7 to 55 fermions held together by a Gaussian well

N identical fermions move in the three-dimensional continuum at zero total momentum, with H = Σpᵢ²/2m + Σv(rᵢⱼ) over all pairs and v(r) = −8 exp(−r²). Units are ħ = m = 1. They have four spin states. Bound the bottom E of the spectrum when these hold 2 + 2 + 2 + 1, 4 + 4 + 3 + 1, 9 + 9 + 8 + 4 or 19 + 16 + 13 + 7 particles.

Bounds are rounded outwards (lower ones down, upper ones up), with each boson energy in the summary rounded up. Gaps come from the printed numbers.

Pairs. At zero total momentum H is the sum over pairs of ap² + v with a = 2/N (Hall–Post), so an even pair is above that operator's lowest even level, and an odd pair above its lowest odd one (0 if there is none). Even pairs outnumber odd ones by at most Σ(column − row) over the Young diagram whose columns are the spin populations.
Stars. H is also half the sum, over each choice of a central particle, of the others moving independently around it in ap² + v with a = 1/(N − 1) (Lévy-Leblond). They must fill its levels by Pauli's rule. Let Fₙ be the sum of the lowest n states; labels such as 1p count the levels within a partial wave. A spin state with n particles then contributes [(N − n)Fₙ + nFₙ₋₁]/2.
Upper bounds come from determinants of oscillator orbitals, the lowest being exp(−r²/2s), filled in the order x, y, z, xx, xy, xz, yy, …. With Q quanta, their internal kinetic energy is (Q + (3/2)(N − 1))/2s, and their potential energy is a sum of Talmi integrals Iₖ, the means of v in the densities r²ᵏ exp(−r²/2s). As v is concave in r², any tangent α + λr² lies above it, and that solvable problem bounds E from the same side (envelope theory).

N = 2 + 2 + 2 + 1. At a = 2/7 the even and odd levels are at least −4.025 and −1.813. The diagram gives 6, so on average at least 7.5 of the 21 pairs are odd, and E ≥ 13.5 × (−4.025) + 7.5 × (−1.813) ≥ −67.94. At a = 1/6 the lowest states are at or above −4.859 (1s) and −3.006 (1p ×3), so E ≥ 7.5 F₂ + 6 F₁ = 7.5 × (−7.865) + 6 × (−4.859) ≥ −88.15. The determinant has Q = 3 and ⟨H⟩ = 6/s + (51/4)I₀ + 6I₁ + (9/4)I₂. At s = 0.139, I₀, I₁, … ≈ −5.537, −4.333, −3.390, so ⟨H⟩ ≈ 43.17 − 104.22 and E ≤ −61.05. The tangent at r = 0.692 has α ≈ −7.329 and λ ≈ 4.956, so E ≤ 21α + 12√(14λ) ≤ −53.95.

N = 4 + 4 + 3 + 1. At a = 1/6 the even and odd levels are at least −4.859 and −3.006. The diagram gives −2, so at least 34 of the 66 pairs are odd, and E ≥ 32 × (−4.859) + 34 × (−3.006) ≥ −257.7. At a = 1/11 the lowest states are at or above −5.617 (1s) and −4.153 (1p ×3), so E ≥ 8 F₄ + 8.5 F₃ + 1.5 F₂ + 5.5 F₁ = 8 × (−18.076) + 8.5 × (−13.923) + 1.5 × (−9.770) + 5.5 × (−5.617) ≥ −308.6. The determinant has Q = 8 and ⟨H⟩ = 12.25/s + (107/4)I₀ + (61/2)I₁ + (35/4)I₂. At s = 0.0977, I₀, I₁, … ≈ −6.121, −5.120, −4.283, so ⟨H⟩ ≈ 125.4 − 357.4 and E ≤ −232.0. The tangent at r = 0.625 has α ≈ −7.528 and λ ≈ 5.413, so E ≤ 66α + 24.5√(24λ) ≤ −217.5.

N = 9 + 9 + 8 + 4. At a = 1/15 the even and odd levels are at least −5.937 and −4.652. The diagram gives −69, so at least 252 of the 435 pairs are odd, and E ≥ 183 × (−5.937) + 252 × (−4.652) ≥ −2259. At a = 1/29 the lowest states are at or above −6.490 (1s), −5.529 (1p ×3), −4.660 (2s) and −4.607 (1d ×5), so E ≥ 21 F₉ + 20 F₈ + 4 F₇ + 13 F₄ + 2 F₃ = 21 × (−46.165) + 20 × (−41.558) + 4 × (−36.951) + 13 × (−23.077) + 2 × (−17.548) ≥ −2284. The determinant has Q = 40 and ⟨H⟩ = 41.75/s + (895/8)I₀ + (1485/8)I₁ + (213/8)I₂ + (659/8)I₃ + (57/2)I₄. At s = 0.0578, I₀, I₁, … ≈ −6.789, −6.086, −5.455, −4.890, −4.383, so ⟨H⟩ ≈ 722.3 − 2562.2 and E ≤ −1839. The tangent at r = 0.553 has α ≈ −7.694 and λ ≈ 5.892, so E ≤ 435α + 83.5√(60λ) ≤ −1776.

N = 19 + 16 + 13 + 7. At a = 2/55 the even and odd levels are at least −6.452 and −5.467. The diagram gives −327, so at least 906 of the 1485 pairs are odd, and E ≥ 579 × (−6.452) + 906 × (−5.467) ≥ −8689. At a = 1/54 the lowest states are at or above −6.881 (1s), −6.159 (1p ×3), −5.485 (2s), −5.456 (1d ×5), −4.822 (2p ×3) and −4.774 (1f ×7), so E ≥ 18 F₁₉ + 9.5 F₁₈ + 19.5 F₁₆ + 8 F₁₅ + 21 F₁₃ + 6.5 F₁₂ + 24 F₇ + 3.5 F₆ = 18 × (−101.233) + 9.5 × (−96.459) + 19.5 × (−86.911) + 8 × (−82.137) + 21 × (−72.589) + 6.5 × (−67.767) + 24 × (−41.755) + 3.5 × (−36.299) ≥ −8185. The determinant has Q = 108 and ⟨H⟩ = 94.5/s + ⟨V⟩. At s = 0.0415, ⟨H⟩ ≈ 2277.1 − 9068.8 and E ≤ −6791. The tangent at r = 0.519 has α ≈ −7.757 and λ ≈ 6.111, so E ≤ 1485α + 189√(110λ) ≤ −6618.

Summary. The first bound puts every pair in the even level. The gap is between the best lower bound and the upper one, relative to the size of the lower bound.
N | no Pauli rule | parity | stars | upper bound | gap
2 + 2 + 2 + 1 | −84.53 | −67.94 | −88.15 | −61.05 | 10% (parity)
4 + 4 + 3 + 1 | −320.7 | −257.7 | −308.6 | −232.0 | 10% (parity)
9 + 9 + 8 + 4 | −2583 | −2259 | −2284 | −1839 | 19% (parity)
19 + 16 + 13 + 7 | −9582 | −8689 | −8185 | −6791 | 17% (stars)
Subtracting the energy of a Gaussian state of as many bosons proves that antisymmetry costs at least −67.94 + 84.21 = 16.27 for N = 7, −257.7 + 320.2 = 62.5 for N = 12, −2259 + 2581 = 322 for N = 30 and −8185 + 9578 = 1393 for N = 55.